Delsarte–Yudin and Cohn–Woo three-point bounds for 14 particles on the sphere S² with the image-screened repulsion 1/r − 1/√(r² + 0.25)

N = 14 classical particles lie on the unit sphere in ℝ³, and r is the chord between two. The energy E sums 1/r − 1/√(r² + 0.25) over all 91 pairs, and E₀ is its minimum.

Bounds are rounded outwards (lower ones down, upper ones up). The percentages that pairs and triples leave or close come from the printed bounds, and shares of the slack are rounded so that they add up.

Write 1/r − 1/√(r² + 0.25) as f(t), with t = x·y = 1 − r²/2. The zonal polynomials of S² are P₁ = t, P₂ = (3t² − 1)/2, P₃ = (5t³ − 3t)/2, P₄ = (35t⁴ − 30t² + 3)/8, P₅ = (63t⁵ − 70t³ + 15t)/8, P₆ = (231t⁶ − 315t⁴ + 105t² − 5)/16, … By the addition theorem, each structure factor S_k = 1 + (1/7) Σ_pairs P_k(t) is a sum of squares. For h = Σ c_k P_k,
E = 98 c₀ − 7 h(1) + Σ_pairs (f − h) + 7 Σ_(k≥1) c_k S_k,
so E₀ ≥ 98 c₀ − 7 h(1) if h ≤ f and c₁, c₂, … ≥ 0.

Where should h touch f? The uniform moments are ⟨t^j⟩ = 0, 1/3, 0, 1/5, 0, 1/7, … If S₁ to S_m vanished, a particle's 13 partners would have Σ t^j = 14⟨t^j⟩ − 1 = −1, 11/3, −1, 9/5, −1, 1, … up to j = m. Rule m, the Gauss or Radau quadrature for these sums, puts w partners at each root t of a polynomial. As f's derivatives are nonnegative, its Hermite interpolant there is an h ≤ f. Each has c_k ≥ 0, and proves E₀ ≥ 7 Σ w f. The last column is the rule's own 1 + Σ w P_(m+1)(t), which no real configuration can make negative. All entries are calculated from the unrounded t and w.
m | polynomial | t (w) | f(t) | lower bound | S_(m+1)
1 | 13t + 1 | −1/13 (13) | 0.03640 | 3.31 | −5.4
2 | (t + 1)(9t − 2) | −1 (3.18), 2/9 (9.82) | 0.01493, 0.05758 | 4.28 | −5.2
3 | 15t² + 3t − 4 | −0.626 (6.21), 0.426 (6.79) | 0.02016, 0.08756 | 5.035 | −2.7
4 | (t + 1)(10t² − t − 2) | −1 (1.3), −2/5 (6.17), 1/2 (5.53) | 0.01493, 0.02502, 0.1056 | 5.303 | −1.5
5 | 25t³ + 15t² − 9t − 3 | −0.857 (2.58), −0.267 (5.36), 0.524 (5.05) | 0.01663, 0.02886, 0.1128 | 5.3732 | 1.8
At m = 6, the rule has a root outside (−1, 1). Rule 5 has S₇ = 4.8, S₈ = −0.80, S₉ = −0.64, S₁₀ = 1.2, S₁₁ = 0.39. Imposing S_k ≥ 0 up to k = 20 gives 5.3818.

For an explicit h of degree 5, round the nodes to −0.9, −0.9, −0.3, −0.3, 0.5, 0.5 (doubled where h is tangent). Calculated unrounded and shown to 6 decimals, f's divided differences are
order 0: 0.016085, 0.016085, 0.027825, 0.027825, 0.105573, 0.105573
order 1: 0.012305, 0.019566, 0.030687, 0.097185, 0.284458
order 2: 0.012102, 0.018534, 0.083123, 0.234092
order 3: 0.010721, 0.046135, 0.188711
order 4: 0.025296, 0.10184
order 5: 0.054674
h = 0.016085 + 0.012305(t + 0.9) + 0.012102(t + 0.9)² + 0.010721(t + 0.9)²(t + 0.3) + 0.025296(t + 0.9)²(t + 0.3)² + 0.054674(t + 0.9)²(t + 0.3)²(t − 0.5)
= 0.039418 + 0.051224t + 0.066002t² + 0.114077t³ + 0.129177t⁴ + 0.054674t⁵
= 0.087255 + 0.143102 P₁ + 0.117817 P₂ + 0.06993 P₃ + 0.029526 P₄ + 0.006943 P₅.
Here f − h = (t + 0.9)²(t + 0.3)²(t − 0.5)² f⁽⁶⁾(ξ)/720 ≥ 0, h(1) = 0.454573 and E₀ ≥ 5.368.

Could real particles follow rule 5? Call its shells A, B, C. The polynomials ℓ_a = Σ ℓ_ak P_k that are 1 on shell a and 0 on the others are 0.2375 − 0.3154 P₁ + 0.8192 P₂, 0.2478 − 0.7133 P₁ − 1.4294 P₂, 0.5147 + 1.0288 P₁ + 0.6102 P₂. Sums of their products would be uniform averages, so a pair in shell c, at t, would carry 14 Σ ℓ_ak ℓ_bk P_k(t)/n_k − ℓ_a(1)δ_bc − ℓ_b(1)δ_ac triangles with the other sides a and b, where n_k = 1, 3, 5 counts harmonics. The table uses the unrounded t and ℓ, and takes each triangle on one of its sides.
ab on c | Gram determinant | count
AA on A | −2.459 | 0.038
AB on A | −0.932 | −0.151
AC on A | 0.027 | 1.696
BB on A | 0.001 | 2.263
BC on A | 0.16 | 3.252
CC on A | −0.754 | 0.104
BB on B | 0.747 | 1.768
BC on B | 0.657 | 1.507
CC on B | 0.233 | 1.979
CC on C | 0.464 | 1.898
The count is negative for AB on A. The count is positive, although a negative determinant forbids the triangle, for AA on A and CC on A.

For three distinct particles x, y, z let u = x·y, v = x·z, p = y·z − uv and q = (1 − u²)(1 − v²). The zonal polynomials of the azimuths about x become Q₀ = 1, Q₁ = p, Q₂ = 2p² − q, Q₃ = 4p³ − 3pq, Q₄ = 8p⁴ − 8p²q + q², Q₅ = 16p⁵ − 20p³q + 5pq², … Averaged over triples, M_k[i, j] = 12⟨u^i v^j Q_k⟩ + ⟨u^(i+j) (1 − u²)^k⟩ is positive semidefinite, by the same addition theorem, and the Gram determinant requires q ≥ p². A semidefinite program adds this up to total degree D, and interval arithmetic verifies its bound.
D | moments | nearest shells t (w) with w > 0.06, uncertified | lower bound | seconds
10 | 66 | …, −0.44 (2.8), −0.33 (0.3), −0.13 (2.8), 0.46 (0.7), 0.54 (4.2) | 5.3886 | 0.4
12 | 101 | …, −0.48 (1.7), −0.21 (3.7), 0.24 (0.4), 0.5 (3.3), 0.59 (1.5) | 5.4040 | 2.4
14 | 146 | …, −0.4 (2.3), −0.18 (2.9), 0.36 (0.8), 0.53 (3.9), 0.63 (0.4) | 5.4098 | 7.9
16 | 203 | …, −0.23 (3.5), 0.03 (0.3), 0.45 (2.3), 0.57 (2.7), 0.66 (0.1) | 5.41568 | 23

The best of 1000 numerical descents has, numerically, the point group D6d, 2 kinds of site (12 + 2) and the Delaunay coordinations 5 (×12), 6 (×2). Its pairs lie at t = −1 (×1), −0.893 (×12), −0.594 (×6), −0.451 (×12), −0.203 (×12), −0.195 (×12), 0.451 (×12), 0.487 (×12), 0.602 (×12), where f = 0.01493, 0.01617, 0.02075, 0.02377, 0.03109, 0.03137, 0.09293, 0.1020, 0.1428 (at the unrounded t). Its verified energy gives 5.41568 ≤ E₀ ≤ 5.42190. Pairs alone leave 0.74% of the upper bound. Triples close 17.0% of that at D = 10, 55.4% at D = 12, 69.8% at D = 14 and 84.5% at D = 16, leaving 0.11%.

At D = 12 the gain over pairs (uncertified) falls to 94% without q ≥ p², 95% without M₀, under 1% without M₁, 40% without M₂, 54% without M₃ and 70% without M₄. It stays above 95% without M₅. These tests don't cover the other constraints. At D = 16, S₁ to S₉ are 0.00011, 0.0041, 0.0013, 0.0082, 0.042, 2.5, 3.1, 0.11, 0.13 in the relaxed optimum and 0, 0.0085, 0, 0.016, 0, 2.5, 3.1, 0.0073, 0.11 in the trial. On the trial, the certificate's slack comes from M₁ (40%), penalized triangles (25%), M₃ (16%), M₄ (7%) and smaller terms (12%). No pair's slack can exceed the gap, so interval bounds on it show that a ground state has every r ≥ 0.56.